The saturation field of a spin-(½, ½, 1) Heisenberg strip with three sites, three triangles and three squares per cell

Each cell n ∈ ℤ has spins aₙ, bₙ and cₙ of lengths ½, ½ and 1 (ħ = 1), and

H = H₀ − h Sᶻ_total, with H₀ = Σₙ [aₙ·bₙ + aₙ·cₙ + bₙ·cₙ + aₙ·bₙ₊₁ + bₙ·aₙ₊₁ + bₙ·cₙ₊₁ + cₙ·aₙ₊₁].

Bracket h_sat, the least h at which the polarized state is a ground state.

Upper bounds are rounded up.

The polarized state has ⟨H₀⟩ = 3 × 1/4 + 4 × 1/2 = 2.75 per cell. A magnon (one spin lowered by a step) of momentum k costs an eigenvalue of h + T, where the Hermitian matrix T has

T_aa = −3.5, T_bb = −3.5, T_cc = −2, T_ab = 0.5 + cos k, T_ac = 0.5√2 (1 + e^(−ik)), T_bc = 0.5√2 (1 + e^(ik)).

With u = cos k, det(h + T) = h³ − 9h² − u²h − 3uh + 24h + 2u³ + 5u² + 10u − 17. This is h(h − 5)(h − 4) at k = 0 and (h − 3)(h − 4)(h − 2) at k = π. Over all k, the largest root in h occurs at k ≈ 0.131π. Below it a magnon lowers the energy, so h_sat ≥ h₁ ≈ 5.007848.

For each spin let ν = s − Sᶻ and β = S⁺/√(2s). Then, summing the quadratic form over sites, H = const + β†(h + T)β + V, with

V = Σₙ [ν(aₙ)ν(bₙ) + ν(aₙ)ν(cₙ) + ν(bₙ)ν(cₙ) + ν(aₙ)ν(bₙ₊₁) + ν(bₙ)ν(aₙ₊₁) + ν(bₙ)ν(cₙ₊₁) + ν(cₙ)ν(aₙ₊₁) + (h − 2) ν(cₙ)(ν(cₙ) − 1)/2].

Every part is nonnegative at h₁, so h_sat = h₁ exactly.

For comparison, H is the sum of the translates of

K = (1/2) (a₁·b₁ + a₂·b₂ + a₁·c₁ + a₂·c₂ + b₁·c₁ + b₂·c₂) + a₁·b₂ + b₁·a₂ + b₁·c₂ + c₁·a₂ − h[(1/2) (aᶻ₁ + aᶻ₂ + bᶻ₁ + bᶻ₂ + cᶻ₁ + cᶻ₂)],

whose polarized state lies below all its states with 1, 2, 3 and 4 magnons beyond h ≈ 5.814, 4.753, 3.916 and 2.958 respectively (no larger number needs more than the highest of these), so h_sat ≤ 5.814. Adding to K the best terms that cancel between translates gives 5.00785.

With coupling g on cₙ·aₙ₊₁, the cluster b₁…c₃ confirms each h₁ as h_sat to 0.00001:

g | h₁ | reached at
−1 | 3 + √3 ≈ 4.7321 | k = 0
0.25 | (63 + √193)/16 ≈ 4.8058 | k = 0
0.5 | (33 + √33)/8 ≈ 4.8431 | k = 0
1.5 | 5.4546 | k ≈ 0.211π
2 | 6.0561 | k ≈ 0.211π
3 | 7.4291 | k ≈ 0.163π